15 spin-polarized electrons on Haldane's sphere at 2l = 27 with Coulomb repulsion in the n = 1 level

N = 15 spin-polarized electrons share the 28 orbitals of one Landau level on a sphere, a finite shell with l = 27/2. That is one flux quantum above the value 2l = (5/3) N + 1 of Jain's ν = 3/5 state. With n_m the number of pairs of angular momentum 2l − m (m odd), and Haldane's pseudopotentials V_m as coefficients,
H = 0.4585 n₁ + 0.3577 n₃ + 0.2684 n₅ + 0.2282 n₇ + 0.2043 n₉ + 0.1882 n₁₁ + 0.1768 n₁₃ + 0.1684 n₁₅ + 0.1621 n₁₇ + 0.1574 n₁₉ + 0.154 n₂₁ + 0.1516 n₂₃ + 0.1501 n₂₅ + 0.1495 n₂₇.
These are the rounded values for 1/r (in units of e²/εℓ) in the n = 1 Landau level, with r the chord in magnetic lengths ℓ and radius √(25/2). There is no neutralizing background. Bound the ground-state energy E.

Bounds are rounded outwards (lower ones down, upper ones up), and the certificate's constant down. Gaps come from the printed numbers.

The 14 numbers n_m ≥ 0 sum to 105. Spread evenly over the pair states they give 26.865, the mean energy of all 3.7×10⁷ states. The occupations 0011111110000000011111111000 of the L_z orbitals give E ≤ 26.009. An unrestricted determinant (0.6 s) gives E ≤ 25.960. Gaps to the best upper bound are given as shares of the 0.905 gained below that mean.

Minimizing ⟨H⟩ over mean n_m, under conditions that every state obeys, bounds E from below. The rank-k density multipole has the square G_k = 15 + 2 Σ R_k(m) n_m ≥ 0, where the 6j symbol in R_k(m) = 28(−1)^m{27/2 27/2 27−m; 27/2 27/2 k} makes it a polynomial in x = (27 − m)(28 − m)/391.5 − 1: R₁ = x, R₂ = (783 x² + 2 x − 261)/520. The 13 holes form h_m = n_m − (1/14) w_m ≥ 0 pairs in a channel of w_m states, so n₁ ≥ 53/14, n₃ ≥ 7/2, n₅ ≥ 45/14 and so on.
With G₁ alone, the minimum 22.144 has n₇ ≈ 28.99 and n₉ ≈ 76.01, where R₁ ≈ 0.073, −0.126 and G₁ = 0. Dually, with rounded multipliers, every V_m ≥ 0.2194 + 0.1200 R₁, and Σ R_k n_m ≥ −7.5, so E ≥ 105·0.2194 − 7.5·0.1200 ≥ 22.137.
With G₁ and G₂ alone, the minimum 24.159 has n₅ ≈ 54.38, n₇ ≈ 25.36 and n₂₇ ≈ 25.25, where R₂ ≈ −0.372, −0.494, 1.000 and G₁ = G₂ = 0. Dually, again with rounded multipliers, every V_m ≥ 0.2449 + 0.1518 R₁ + 0.0563 R₂, so E ≥ 105·0.2449 − 7.5·0.2081 ≥ 24.153.
With G₁, …, G₃ alone, the minimum 25.309 has n₁ ≈ 9.26, n₅ ≈ 50.90, n₁₅ ≈ 21.40 and n₁₇ ≈ 23.44, where R₃ ≈ 0.072, −0.384, 0.363, 0.154 and G₁ = G₂ = G₃ = 0.
With G₁, …, G₄ alone, the minimum 25.382 has n₁ ≈ 10.43, n₅ ≈ 46.90, n₁₃ ≈ 12.31, n₁₅ ≈ 29.04 and n₂₇ ≈ 6.31, where R₄ ≈ −0.235, 0.071, −0.223, −0.410, 1.000 and G₁ = G₂ = G₃ = G₄ = 0.
Each row gives the bound, and the multipole that its minimum violates most, both from unrounded n_m.
conditions | E ≥ | gap | worst multipole | time
G_k, k ≤ 1 | 22.144 | 422% | G₂ = −86 | <1 ms
G_k, k ≤ 2 | 24.159 | 199% | G₃ = −83 | 1 ms
G_k, k ≤ 3 | 25.309 | 72% | G₇ = −32 | 2 ms
G_k, k ≤ 4 | 25.382 | 64% | G₇ = −47 | 2 ms
G_k, k ≤ 5 | 25.382 | 64% | G₇ = −47 | 2 ms
G_k, k ≤ 6 | 25.382 | 64% | G₇ = −47 | 2 ms
G_k, k ≤ 8 | 25.431 | 58% | G₉ = −19 | 3 ms
G_k, k ≤ 10 | 25.485 | 52% | G₁₉ = −13 | 5 ms
G_k, k ≤ 12 | 25.485 | 52% | G₁₉ = −13 | 5 ms
G_k, k ≤ 16 | 25.510 | 50% | G₂₅ = −1.1 | 10 ms
G_k, k ≤ 20 | 25.510 | 50% | G₂₅ = −0.86 | 20 ms
G_k, k ≤ 27 | 25.510 | 50% | all ≥ 0 | 20 ms
all G_k, holes | 25.514 | 49% | all ≥ 0 | 20 ms
Onsager's choice, subtracting the potential's own multipole expansion, gives 24.228 (gap 191%).

A rounded certificate for the full linear program subtracts
0.09528 G₁ + 0.04925 G₂ + 0.01568 G₃ + 0.00253 G₆ + 0.0043 G₇ + 0.00203 G₈ + 0.00318 G₁₄ + 0.00342 G₁₅ + 0.00234 G₁₆ + 0.0048 h₃ + 0.00108 h₁₃ + 0.00302 h₂₃ + 0.00462 h₂₅
from H, leaving the constant −2.647522 and pair energies ≥ 0.268200. So E ≥ 105·0.268200 − 2.647522 ≥ 25.513. The best trial state's excess of 0.447 over that sits, by unrounded values, in G₂ (25%), G₁ (19%), G₃ (14%), h₃ (8%), G₇ (7%) and G₁₄ (6%), with the other 21% in smaller terms. The unrounded certificate, which isn't printed, proves the stronger 25.514.

For cubic O, O†O + OO† has no three-body part, so it constrains the n_m too. Its positivity for O = a†a†a† (T1: 36 blocks up to 5×5, 90 ms) gives 25.621 (gap 37%). Adding O = a†a†a (T2: 40 blocks up to 14×14, 0.2 s) gives 25.715 (gap 27%). In all, 25.715 ≤ E ≤ 25.960, with the lower bound from the run with T2, whose own certificate isn't printed.

The mean n_m for m ≤ 19 at each optimum, and the structure factor from all the unrounded n_m (uncertified):
m | x | spread evenly | linear program | + T1, T2 | best trial
1 | 0.79 | 14.72 | 11.53 | 10.91 | 12.08
3 | 0.53 | 13.61 | 3.50 | 9.61 | 11.12
5 | 0.29 | 12.50 | 29.53 | 18.82 | 13.80
7 | 0.07 | 11.39 | 9.02 | 13.73 | 14.05
9 | −0.13 | 10.28 | 12.37 | 10.11 | 12.07
11 | −0.31 | 9.17 | 5.27 | 7.89 | 9.61
13 | −0.46 | 8.06 | 2.07 | 6.95 | 7.40
15 | −0.60 | 6.94 | 9.60 | 6.77 | 5.70
17 | −0.72 | 5.83 | 7.26 | 6.47 | 4.97
19 | −0.82 | 4.72 | 8.84 | 5.46 | 4.60
G_k/15 for k = 1, …, 12, linear program: 0, 0, 0, 0.79, 2.27, 0, 0, 0, 0.18, 1.37, 1.73, 1.35.
+ T1, T2: 0.00, 0.04, 0.14, 0.94, 1.22, 0.48, 0.31, 0.41, 0.63, 0.84, 0.85, 0.71.
Best trial: 0.06, 0.15, 0.26, 1.18, 0.52, 0.47, 0.51, 0.55, 0.60, 0.63, 0.60, 0.60.

Adding ⟨H⟩ ≤ 25.96 and extremizing each quantity proves that every ground state has 6.77 ≤ ⟨n₁⟩ ≤ 14.63, 6.73 ≤ ⟨n₃⟩ ≤ 22.20, 1.75 ≤ ⟨G₄⟩ ≤ 27.38 and G₁ ≤ 2.62. As L(L + 1) = 195.75 G₁, its angular momentum is L ≤ 43/2, out of a possible 195/2.